Charge transfer with three strictly correlated electrons on 11 sites of a square lattice

A finite lattice model has three electrons, at most one per site. The sites are A (1,0), B (0,1), C (1,1), D (1,2), E (1,3), F (4,0), G (3,1), H (4,1), J (3,2), K (3,3), L (4,3):

    A     F
  B C   G H
    D   J
    E   K L

The screened pair energy 200 exp(−r/2)/r is rounded to w = 121, 70, 37, 29, 17, 15, 13, 9, 7, 6, 6, 5 at squared distances r² = 1, 2, 4, 5, 8, 9, 10, 13, 16, 17, 18, 20. For 0 ≤ x ≤ 0.5 the mean occupations are ρ = A x, B 0.1, C 0.2, D 0.2, E 0.2, F x, G 0.5 − x, H 0.2, J 1 − x, K 0.4, L 0.2. A plan is a mixture of configurations (lists of occupied sites) with these means, and V(x) is the least mean repulsion of any plan.

The pair energies are
   B   C   D   E  F  G   H   J   K   L
A 70 121  37  15 15 29  13  17   9   6
B    121  70  29  6 15   7  13   9   5
C        121  37 13 37  15  29  17   9
D            121  9 29  13  37  29  13
E                 6 17   9  29  37  15
F                   70 121  29  13  15
G                      121 121  37  29
H                           70  29  37
J                              121  70
K                                  121

Lower bounds. For a potential u on the sites, let c be the least of repulsion minus summed u over the 165 configurations. Averaging over a plan gives V(x) ≥ c + Σ u_i ρ_i(x), a line of slope u_A + u_F − u_G − u_J. Each u below is optimal at the stated x, and a configuration that attains c is in brackets.
1. At x = 0, u = (4, 0, 24, 30, 18, 20, 136, 77, 218, 130, 71) has c = 147 − 352 = −205 (AJK) and Σuρ = 382 − 330x, so V ≥ 177 − 330x.
2. At x = 0.5, u = (9, 0, 19, 27, 16, 12, 46, 30, 86, 62, 48) has c = 61 − 111 = −50 (AEJ) and Σuρ = 161.8 − 111x, so V ≥ 111.8 − 111x.
3. Lines 1 and 2 cross at x ≈ 0.30, where u = (14, 0, 29, 34, 23, 30, 103, 74, 175, 122, 68) has c = 75 − 239 = −164 (AGK) and Σuρ = 320.9 − 234x, so V ≥ 156.9 − 234x.
4. Lines 1 and 3 cross at x ≈ 0.21, where u = (14, 0, 29, 34, 23, 30, 133, 74, 205, 122, 68) has c = 75 − 269 = −194 (AGK) and Σuρ = 365.9 − 294x, so V ≥ 171.9 − 294x.
5. Lines 2 and 3 cross at x ≈ 0.37, where u = (14, 0, 24, 28, 17, 17, 59, 35, 131, 103, 49) has c = 61 − 162 = −101 (AEJ) and Σuρ = 232.3 − 159x, so V ≥ 131.3 − 159x.
6. Lines 1 and 4 cross at x ≈ 0.14, where u = (13, 0, 28, 34, 18, 29, 140, 77, 213, 125, 71) has c = 147 − 351 = −204 (AJK) and Σuρ = 378.6 − 311x, so V ≥ 174.6 − 311x.
7. Lines 3 and 5 cross at x ≈ 0.34, where u = (14, 0, 29, 34, 23, 17, 90, 61, 162, 109, 55) has c = 61 − 199 = −138 (AEJ) and Σuρ = 291 − 221x, so V ≥ 153 − 221x.
8. Lines 2 and 5 cross at x ≈ 0.41, where u = (9, 0, 19, 27, 16, 12, 49, 30, 89, 65, 48) has c = 61 − 114 = −53 (AEJ) and Σuρ = 167.5 − 117x, so V ≥ 114.5 − 117x.
9. Lines 1 and 6 cross at x ≈ 0.13, where u = (8, 0, 28, 34, 18, 24, 140, 77, 218, 130, 71) has c = 147 − 356 = −209 (AJK) and Σuρ = 385.6 − 326x, so V ≥ 176.6 − 326x.
10. Lines 4 and 6 cross at x ≈ 0.16, where u = (13, 0, 28, 34, 22, 29, 133, 74, 206, 122, 68) has c = 147 − 341 = −194 (AJK) and Σuρ = 366.5 − 297x, so V ≥ 172.5 − 297x.

Upper bounds. At both ends, and wherever the highest line changes, a plan attains it:
x = 0: 0.2 CJK + 0.2 DHJ + 0.2 EGJ + 0.2 GJL + 0.1 BJK + 0.1 GJK costs 0.2·167 + 0.2·120 + 0.2·167 + 0.2·220 + 0.1·143 + 0.1·279 = 177.
Lines 1 and 9, x = 0.4/4 = 0.1: 0.2 DHJ + 0.2 EGJ + 0.1 AJK + 0.1 BGK + 0.1 CJK + 0.1 CJL + 0.1 FJK + 0.1 GJL costs 0.2·120 + 0.2·167 + 0.1·147 + 0.1·61 + 0.1·167 + 0.1·108 + 0.1·163 + 0.1·220 = 144.
Lines 9 and 6, x = 2/15: 0.2 EGJ + 1/6 CJL + 1/6 DHJ + 2/15 AJK + 2/15 FJK + 0.1 BGK + 1/30 CHJ + 1/30 DGK + 1/30 GJL costs 0.2·167 + (1/6)·108 + (1/6)·120 + (2/15)·147 + (2/15)·163 + 0.1·61 + (1/30)·114 + (1/30)·95 + (1/30)·220 = 1997/15.
Lines 6 and 10, x = 2.1/14 = 0.15: 0.2 EGJ + 0.15 CJL + 0.15 DHJ + 0.15 FJK + 0.1 AJK + 0.1 BGK + 0.05 AJL + 0.05 CHJ + 0.05 DGK costs 0.2·167 + 0.15·108 + 0.15·120 + 0.15·163 + 0.1·147 + 0.1·61 + 0.05·93 + 0.05·114 + 0.05·95 = 127.95.
Lines 10 and 4, x = 0.6/3 = 0.2: 0.1 AJK + 0.1 AJL + 0.1 BGK + 0.1 CHJ + 0.1 CJL + 0.1 DFJ + 0.1 DGK + 0.1 EGJ + 0.1 EHJ + 0.1 FJK costs 0.1·147 + 0.1·93 + 0.1·61 + 0.1·114 + 0.1·108 + 0.1·75 + 0.1·95 + 0.1·167 + 0.1·108 + 0.1·163 = 113.1.
Lines 4 and 3, x = 15/60 = 0.25: 0.15 AJL + 0.15 CHJ + 0.15 DGK + 0.15 EFJ + 0.1 AJK + 0.1 BGK + 0.05 CJL + 0.05 DFJ + 0.05 EHJ + 0.05 FJK costs 0.15·93 + 0.15·114 + 0.15·95 + 0.15·64 + 0.1·147 + 0.1·61 + 0.05·108 + 0.05·75 + 0.05·108 + 0.05·163 = 98.4.
Lines 3 and 7, x = 3.9/13 = 0.3: 0.2 AJL + 0.2 EFJ + 0.1 AJK + 0.1 BGK + 0.1 CHJ + 0.1 CHK + 0.1 DFJ + 0.1 DGK costs 0.2·93 + 0.2·64 + 0.1·147 + 0.1·61 + 0.1·114 + 0.1·61 + 0.1·75 + 0.1·95 = 86.7.
Lines 7 and 5, x = 21.7/62 = 0.35: 0.2 AJL + 0.2 CHK + 0.2 DFJ + 0.15 EFJ + 0.1 BGK + 0.05 AEJ + 0.05 AGK + 0.05 AJK costs 0.2·93 + 0.2·61 + 0.2·75 + 0.15·64 + 0.1·61 + 0.05·61 + 0.05·75 + 0.05·147 = 75.65.
Lines 5 and 8, x = 16.8/42 = 0.4: 0.2 AJL + 0.2 DFJ + 0.1 AEJ + 0.1 AHK + 0.1 BGK + 0.1 CFK + 0.1 CHK + 0.1 EFJ costs 0.2·93 + 0.2·75 + 0.1·61 + 0.1·51 + 0.1·61 + 0.1·43 + 0.1·61 + 0.1·64 = 67.7.
Lines 8 and 2, x = 2.7/6 = 0.45: 0.15 AEJ + 0.15 AHK + 0.15 AJL + 0.15 CFK + 0.1 BFJ + 0.1 DFJ + 0.05 CHK + 0.05 DFK + 0.05 DGL + 0.05 EFJ costs 0.15·61 + 0.15·51 + 0.15·93 + 0.15·43 + 0.1·48 + 0.1·75 + 0.05·61 + 0.05·51 + 0.05·71 + 0.05·64 = 61.85.
x = 0.5: 0.2 AEJ + 0.2 AHK + 0.2 CFK + 0.1 AJL + 0.1 BFJ + 0.1 DFJ + 0.1 DFL costs 0.2·61 + 0.2·51 + 0.2·43 + 0.1·93 + 0.1·48 + 0.1·75 + 0.1·37 = 56.3.
Mixing neighbouring plans attains it in between, so V is exact throughout. Its greatest sag below its end-to-end chord is 18.25, and relative to that the largest gap was 46% with 2 lines, 13% with 3, 10% with 4, 2.9% with 5 or 6, 1.4% with 7 and 0.68% with 8 or 9.

At a kink two potentials are optimal, so their difference stops a combination of counts n from fluctuating:
x | slope | in every optimal plan
0.1 | −330 → −326 | n(ACDFG) = 1
2/15 | −326 → −311 | n(AF) − n(JK) = −1
0.15 | −311 → −297 | 4n(E) − 3n(HKL) − 7n(GJ) = −10, and also n(GHJKL) = 2
0.2 | −297 → −294 | n(ACEF) − n(J) = 0
0.25 | −294 → −234 | n(GJ) = 1
0.3 | −234 → −221 | n(ABCDE) = 1
0.35 | −221 → −159 | 6n(ABF) + n(C) − 20n(H) − 25n(GJ) = −19, and also n(CGJ) = 1
0.4 | −159 → −117 | 5n(B) + 4n(DEL) − 5n(G) − 33n(K) − 37n(J) = −33, and also n(JK) = 1
0.45 | −117 → −111 | n(GJK) = 1
For any bias b between −221 and −159, V(x) − bx is least at x = 0.35.